Bazley's projection for a perturbed oscillator in three dimensions

(a) A particle in three dimensions has H = −∇² + V with V = V₀ + P, V₀ = r² and P = 12r²/(r² + 1) (ħ²/2m = 1). E₀ is its lowest energy. Bound E₀ from below using only matrix elements of 1/P.
(b) As in (a), with P = 12r²/(r² + 4).

Bounds are rounded outwards (lower ones down, upper ones up). Gaps and percentages come from the rounded numbers as printed.

(a) The ground state has no node, so work among radial states. Here ∇²ψ = ψ″ + 2ψ′/r, with weight r².

With V₀ alone the levels are eₙ = 4n + 3, so E₀ ≥ 3. As P > 0, Cauchy–Schwarz gives P ≥ Σ|φᵢ⟩(M⁻¹)ᵢⱼ⟨φⱼ| over the first few eigenfunctions, with Mᵢⱼ = (φᵢ, φⱼ/P). This leaves all other levels unmoved. Here 1/P = 1/12 + 1/(12r²). In units of ‖φ₀‖², integrals are averages over e^(−r²), with ⟨rⁿ⁺²⟩/⟨rⁿ⟩ = (n + 3)/2.

Start with φ₀ = e^(−r²/2):
  M₀₀ = ⟨1/(12r²) + 1/12⟩ = 1/6 + 1/12 = 1/4
The lowest level moves to 3 + 4 = 7, but e₁ = 7 stays put and caps the bound.

Add φ₁ = (1 − 2r²/3)e^(−r²/2), of energy 7 and squared norm 2/3:
  M₀₁ = ⟨1/(12r²) + 1/36 − r²/18⟩ = 1/6 + 1/36 − 1/12 = 1/9
  M₁₁ = ⟨1/(12r²) − 1/36 − 2r²/27 + r⁴/27⟩ = 1/6 − 1/36 − 1/9 + 5/36 = 1/6
On this span the operator is diag(e) + M⁻¹diag(‖φ‖²) = [[165/19, −48/19], [−72/19, 241/19]]. Its characteristic equation 19E² − 406E + 1911 = 0 has no root below 7, which is under e₂ = 11 and so bounds E₀.

Add φ₂ = (1 − 4r²/3 + 4r⁴/15)e^(−r²/2), of energy 11 and squared norm 8/15:
  M₀₂ = ⟨1/(12r²) − 1/36 − 4r²/45 + r⁴/45⟩ = 1/6 − 1/36 − 2/15 + 1/12 = 4/45
  M₁₂ = ⟨1/(12r²) − 1/12 − 19r²/270 + 11r⁴/135 − 2r⁶/135⟩ = 1/6 − 1/12 − 19/180 + 11/36 − 7/36 = 4/45
  M₂₂ = ⟨1/(12r²) − 5/36 − 4r²/135 + 2r⁴/15 − 4r⁶/75 + 4r⁸/675⟩ = 1/6 − 5/36 − 2/45 + 1/2 − 7/10 + 7/20 = 2/15
On this span the operator is diag(e) + M⁻¹diag(‖φ‖²) = [[1563/173, −336/173, −192/173], [−504/173, 2447/173, −480/173], [−360/173, −600/173, 3043/173]]. Its characteristic equation 173E³ − 7053E² + 89599E − 347079 = 0 has no root below 7.41, which is under e₃ = 15 and so bounds E₀.

Upper bound. Take ψ = (1 + r²)φ with φ = e^(−3r²/2), where the prefactor cancels the denominator of P. Averaging over the normalized φ², ⟨rⁿ⁺²⟩/⟨rⁿ⟩ = (n + 3)/6, so ⟨r²⟩ = 1/2, ⟨r⁴⟩ = 5/12 and ⟨r⁶⟩ = 35/72. Then
  norm = ⟨r⁴ + 2r² + 1⟩ = 5/12 + 1 + 1 = 29/12
  kinetic = ⟨9r⁶ + 6r⁴ + r²⟩ = 35/8 + 5/2 + 1/2 = 59/8
  potential = ⟨r⁶ + 14r⁴ + 13r²⟩ = 35/72 + 35/6 + 13/2 = 923/72
and E₀ ≤ (59/8 + 923/72)/(29/12) = 727/87 < 8.36.

So 7.41 ≤ E₀ ≤ 8.36, a gap of 18% of the shift that P causes (5.16). Numerically (uncertified) E₀ ≈ 8.157. On the same scale the lower bounds 3.00, 7.00, 7.00 and 7.41 miss it by 100%, 22%, 22% and 14%, and the upper by 3.9%.

(b) With V₀ alone the levels are eₙ = 4n + 3, so E₀ ≥ 3. Here 1/P = 1/12 + 1/(3r²).

Start with φ₀ = e^(−r²/2):
  M₀₀ = ⟨1/(3r²) + 1/12⟩ = 2/3 + 1/12 = 3/4
The lowest level moves to 3 + 4/3 = 13/3, which is under e₁ = 7 and so bounds E₀.

Add φ₁ = (1 − 2r²/3)e^(−r²/2), of energy 7 and squared norm 2/3:
  M₀₁ = ⟨1/(3r²) − 5/36 − r²/18⟩ = 2/3 − 5/36 − 1/12 = 4/9
  M₁₁ = ⟨1/(3r²) − 13/36 + r²/27 + r⁴/27⟩ = 2/3 − 13/36 + 1/18 + 5/36 = 1/2
On this span the operator is diag(e) + M⁻¹diag(‖φ‖²) = [[669/115, −192/115], [−288/115, 1129/115]]. Its characteristic equation 115E² − 1798E + 6087 = 0 has no root below 4.95, which is under e₂ = 11 and so bounds E₀.

Add φ₂ = (1 − 4r²/3 + 4r⁴/15)e^(−r²/2), of energy 11 and squared norm 8/15:
  M₀₂ = ⟨1/(3r²) − 13/36 − r²/45 + r⁴/45⟩ = 2/3 − 13/36 − 1/30 + 1/12 = 16/45
  M₁₂ = ⟨1/(3r²) − 7/12 + 59r²/270 + r⁴/27 − 2r⁶/135⟩ = 2/3 − 7/12 + 59/180 + 5/36 − 7/36 = 16/45
  M₂₂ = ⟨1/(3r²) − 29/36 + 74r²/135 − 2r⁴/45 − 8r⁶/225 + 4r⁸/675⟩ = 2/3 − 29/36 + 37/45 − 1/6 − 7/15 + 7/20 = 2/5
On this span the operator is diag(e) + M⁻¹diag(‖φ‖²) = [[10905/1847, −2496/1847, −768/1847], [−3744/1847, 21365/1847, −4224/1847], [−1440/1847, −5280/1847, 27217/1847]]. Its characteristic equation 1847E³ − 59487E² + 583933E − 1697133 = 0 has no root below 5.28, which is under e₃ = 15 and so bounds E₀.

Upper bound. Take ψ = (4 + r²)φ with φ = e^(−r²), where the prefactor cancels the denominator of P. Averaging over the normalized φ², ⟨rⁿ⁺²⟩/⟨rⁿ⟩ = (n + 3)/4, so ⟨r²⟩ = 3/4, ⟨r⁴⟩ = 15/16 and ⟨r⁶⟩ = 105/64. Then
  norm = ⟨r⁴ + 8r² + 16⟩ = 15/16 + 6 + 16 = 367/16
  kinetic = ⟨4r⁶ + 24r⁴ + 36r²⟩ = 105/16 + 45/2 + 27 = 897/16
  potential = ⟨r⁶ + 20r⁴ + 64r²⟩ = 105/64 + 75/4 + 48 = 4377/64
and E₀ ≤ (897/16 + 4377/64)/(367/16) = 7965/1468 < 5.426.

So 5.280 ≤ E₀ ≤ 5.426, a gap of 6.1% of the shift that P causes (2.41). Numerically (uncertified) E₀ ≈ 5.4095. On the same scale the lower bounds 3.000, 4.333, 4.950 and 5.280 miss it by 100%, 45%, 19% and 5.4%, and the upper by 0.68%.